12 repelling beads joined by 24 springs into a cuboctahedron

Classical beads a to l move in three dimensions. Each of the springs ab, af, ah, al, bc, bh, bk, cd, ck, cl, de, dj, dl, ef, eg, ej, fg, fl, gh, gi, hi, ij, ik, jk has the energy r²/2, and each of the 66 pairs of beads adds 1/r, r being their distance. Springs can cross. Enclose the lowest energy E₀.

Bounds are rounded outwards (lower ones down, upper ones up), the best c down, and energies in other dimensions up. Gaps come from the printed bounds.

For any w > 0, 1/r ≥ m(w) − wr²/2 with m = (3/2)w^(1/3), and equality at w = 1/r³. Giving each pair a weight w leaves Σ m(w) plus a quadratic form in the positions, with the matrix Ω = L − L(w), where L is the springs' graph Laplacian and L(w) that of the weights. So Ω ⪰ 0 proves E₀ ≥ Σ m(w).

Equal weights. The degrees are 4, 4, 4, 4, 4, 4, 4, 4, 4, 4, 4, 4, and det(λ − L) = λ(λ − 2)³(λ − 4)³(λ − 6)⁵. Its lowest nonzero root, 2, must cover the eigenvalue 12w of L(w), so w = 0.1666 (rounded down) and E₀ ≥ 54.47.

Paths. There are 24, 36, 6 pairs at graph distances D = 1, 2, 3. Try w = c/D³. By Cauchy–Schwarz a pair's r² is at most D times the sum of r² along a shortest path, so it loads each spring there by c/D², shared equally among such paths. The loads, divided by c, are
ab af ah al bc bh bk cd ck cl de dj dl ef eg ej fg fl gh gi hi ij ik jk: 1 + 3/4 + (3/4)/9 = 1.8333
Loads up to 1 keep Ω ⪰ 0, so c ≈ 0.5455. The unrounded c gives m ≈ 1.2256, 0.6128, 0.4085 and E₀ ≥ 53.92. Testing Ω directly allows c = 0.6506, for 57.18.

Free weights. E is convex in the Gram matrix of the beads, so its minimum in 11 dimensions is easy to find, and its unrounded distances give the best w, here rounded down.
pairs | D | r | w | m
ab af ah al bc bh bk cd ck cl de dj dl ef eg ej fg fl gh gi hi ij ik jk | 1 | 1.272 | 0.486 | 1.1793
ac ag bi bl cj df dk ei el fh gj hk | 2 | 1.798 | 0.171 | 0.8326
ad ae ai ak bd bf bg bj ce cf ch ci dg di eh ek fi fj gk gl hj hl jl kl | 2 | 2.202 | 0.0936 | 0.6811
aj be cg dh fk il | 3 | 2.543 | 0.0608 | 0.5898
Ω has the diagonal 1.279, 1.279, 1.279, 1.279, 1.279, 1.279, 1.279, 1.279, 1.279, 1.279, 1.279, 1.279, and exact elimination finds only the positive pivots 1.28, 1.07, 1.07, 1.05, 1.03, 0.855, 0.482, 0.372, 0.02, 0.01, 0.004. So E₀ ≥ 58.179. Weights of 14 digits (0.02 s) give 58.206435, and with the best of 150 descents in 3D,
58.206435 ≤ E₀ ≤ 58.206436.

Relative to the upper bound, the gap is 6.4% with equal weights, 7.4% with paths, 1.8% with the best c and under 0.0001% with free weights. The relaxed optimum spans 3 dimensions (numerically), with Σx² = 6.47, 6.47, 6.47 along its principal axes. The best energies found in 1D (85.2843) and in 2D (63.5316) obey the same bound.